Weighted clusters for the spin-1/2 Heisenberg model on the rhombohedral lattice, J = (1, 0.8)

Spins 1/2 sit on the infinite rhombohedral lattice (triangular layers in ABC stacking). Its 3D cell has one site (A), and A(1,−1,0) is A shifted by (1,−1,0) cells. Each cell's six bonds form two symmetry classes:
class 1, J₁ = 1: A–A(1,−1,0), A–A(1,0,1), A–A(0,1,1) (in a layer, making sheets)
class 2, J₂ = 0.8: A–A(1,0,0), A–A(0,1,0), A–A(0,0,1) (between layers, making a connected net)
H = Σ J Sᵢ·Sⱼ counts each bond once, with ħ = 1. Bound the ground-state energy per site, e.

Bounds are rounded outwards (lower ones down, upper ones up), and a tiny safety margin can shift even round values. Gaps and percentages come from the printed numbers.

Let c₁, c₂ be the means of ⟨S·S⟩ over each class. Then e = 3c₁ + 2.4 c₂. Adding angular momenta shows 3c₁ ≥ −3/4 on a triangle (A, A(1,−1,0), A(0,−1,−1)) and c₁ + 2c₂ ≥ −3/4 on a triangle (A, A(1,0,0), A(0,0,−1)). Multiplying by 0.6 and 1.2 and summing gives e ≥ −1.3500.

Any state bounds e from above. These repeat a unit along the given cell vectors, perhaps with commuting or disjoint gates on top, so that interval arithmetic can evaluate them on the infinite lattice.
optimized unit | repeated by | e ≤
two unentangled spins | (1,0,0) (1,−1,1) (0,1,1) | −0.45 + 10⁻⁶
two spins with 12 commuting gates exp(−iθSᶻSᶻ), one a bond, in local axes | (1,0,0) (1,−1,1) (0,1,1) | −0.6127
one 12-site cluster | (2,0,0) (1,1,3) (1,−2,0) | −0.5591
one 12-site cluster joined by three 4-site gates | (2,0,0) (1,1,3) (1,−2,0) | −0.6032

For Anderson's cluster bound, spread one cell's total couplings, 3 for c₁ and 2.4 for c₂, over the matching terms in a cluster, to make an operator W. Averaged over its symmetry copies, ⟨W⟩ = e in the ground state, so e ≥ λ for its lowest eigenvalue λ. The weights can be tuned, and other terms added with weights that cancel over equivalent places, since neither changes that average. These are six of 50 clusters tried with tuned weights, each the best trade-off of bound and simplicity in its size range, except III, picked as a weaker contrast:
I, a triangle with two of its 22 neighbours: A, A(1,0,0), A(0,0,−1), A(0,1,0), A(1,0,−1)
II, a triangle with five of its 22 neighbours: A, A(1,0,0), A(0,0,−1), A(0,1,0), A(1,−1,−1), A(1,0,−1), A(1,−1,0), A(0,−1,−1)
III, a tetrahedron with three of its 24 neighbours and one further site: A, A(1,0,0), A(0,1,0), A(0,0,−1), A(1,1,0), A(1,0,−1), A(0,1,−1), A(1,1,−1)
IV, a triangle with eight of its 22 neighbours: A, A(1,0,0), A(0,0,−1), A(0,1,0), A(1,−1,−1), A(1,−1,0), A(0,−1,−1), A(1,0,1), A(−1,0,−1), A(−1,1,0), A(0,1,1)
V, A with its twelve neighbours: A, A(1,−1,0), A(−1,1,0), A(1,0,1), A(−1,0,−1), A(0,1,1), A(0,−1,−1), A(1,0,0), A(−1,0,0), A(0,1,0), A(0,−1,0), A(0,0,1), A(0,0,−1)
VI, a class-1 bond with 14 of its 18 neighbours: A, A(1,−1,0), A(1,0,0), A(0,−1,0), A(1,0,1), A(0,−1,−1), A(−1,1,0), A(2,−2,0), A(0,0,1), A(0,0,−1), A(1,−1,1), A(1,−1,−1), A(−1,0,−1), A(0,1,1), A(2,−1,1), A(1,−2,−1)

The table has certified lower bounds on e, with the number of free weights in brackets. The gap is from a row's best bound to the best trial state's energy, relative to that energy's magnitude, 0.6127.
cluster | sites | bonds by class | equal weights | tuned weights | added pair terms | added four-site terms | gap | seconds
I | 5 | 3+5 | −1.3263 | −1.1925 (3) | none free | −1.1501 (4) | 88% | <0.1
II | 8 | 8+10 | −1.0865 | −1.0018 (9) | −0.9990 (12) | −0.9293 (59) | 52% | 0.2
III | 8 | 6+12 | −1.1501 | −1.1501 (1) | none free | none free | 88% | 0.2
IV | 11 | 17+11 | −1.0662 | −0.8630 (14) | −0.8614 (24) | not run | 41% | 0.7
V | 13 | 18+18 | −0.9271 | −0.7942 (3) | none free | −0.7834 (18) | 28% | 2
VI | 16 | 25+18 | −1.0133 | −0.8260 (11) | −0.8201 (26) | not run | 34% | 32
On V, tuned weights close 42% of the gap from −0.9271, added pair terms none and added four-site terms 3.4%. The 13 sites of V beat the 16 of VI by 0.0367.

Number the sites of V from 1 to 13. Each row's terms share its weight evenly.
for | terms | equal weight | mean in a ground state of that W | tuned weight
c₁ | 1–2, 1–3, 1–4, 1–5, 1–6, 1–7 | 1 | −0.030 | 1.98
c₁ | 2–4, 2–7, 3–5, 3–6, 4–6, 5–7 | 1 | −0.369 | 0.63
c₁ | 8–10, 8–13, 9–11, 9–12, 10–13, 11–12 | 1 | −0.228 | 0.39
c₂ | 1–8, 1–9, 1–10, 1–11, 1–12, 1–13 | 0.8 | −0.137 | 1.49
c₂ | 2–8, 2–11, 3–9, 3–10, 4–8, 4–12, 5–9, 5–13, 6–10, 6–12, 7–11, 7–13 | 1.6 | −0.119 | 0.91
Equal weights let c₁ be −0.369 on 2–4 but −0.030 on the equivalent 1–2. Tuning gives these two terms the weights 0.11 and 0.33, and both means become −0.166 in a mixture of the tuned W's lowest states. For total Sᶻ = 1/2, 3/2, 5/2, 7/2, 9/2, W's lowest levels are −0.7943, −0.7943, −0.7940, −0.7370, −0.6498, and no other sector goes below the least of them. With these rounded weights, interval Cholesky factorization proves W ≥ −0.7944, so e ≥ −0.7944. The table's −0.7942 comes from a separate certificate, with the weights tuned to seven decimals.

The best lower bound is the table's entry for V with added four-site terms, whose certificate isn't printed. So −0.7834 ≤ e ≤ −0.6127, which is 0.1627 to 0.3334 below the unentangled state's −0.45. Diagonalizing 15 sites with periods (2,−1,2) (1,2,1) (1,−1,−2) gives an uncertified −0.5665, which the upper bound rules out for the infinite lattice.
uncertified mean | optimum of cluster V | best trial state | difference × coefficient in e
c₁ | −0.1623 | −0.1239 | 0.1152
c₂ | −0.1236 | −0.1004 | 0.0557
The last column adds up to 0.1709, which differs from cluster V's gap of 0.1707 owing to rounding.

Retuning cluster V, without added terms, at other values of J₂ gives these bounds, beside its uncertified means:
J₂ | e ≥ | c₁ | c₂
0.2 | −0.6454 | −0.21 | −0.04
0.4 | −0.6779 | −0.20 | −0.07
0.6 | −0.7277 | −0.18 | −0.10
1 | −0.8751 | −0.15 | −0.15
1.2 | −0.9688 | −0.12 | −0.17
1.6 | −1.1935 | −0.06 | −0.21
Used as a trial state at another J₂, the original ground state has energy e + (3c₂)(J₂ − 0.8), which can't be below that row's bound. Since e ≤ −0.6127, J₂ = 1.6 gives c₂ ≥ (−1.1935 + 0.6127)/2.4 ≥ −0.242 and J₂ = 0.2 gives c₂ ≤ (−0.6454 + 0.6127)/(−1.8) ≤ 0.019.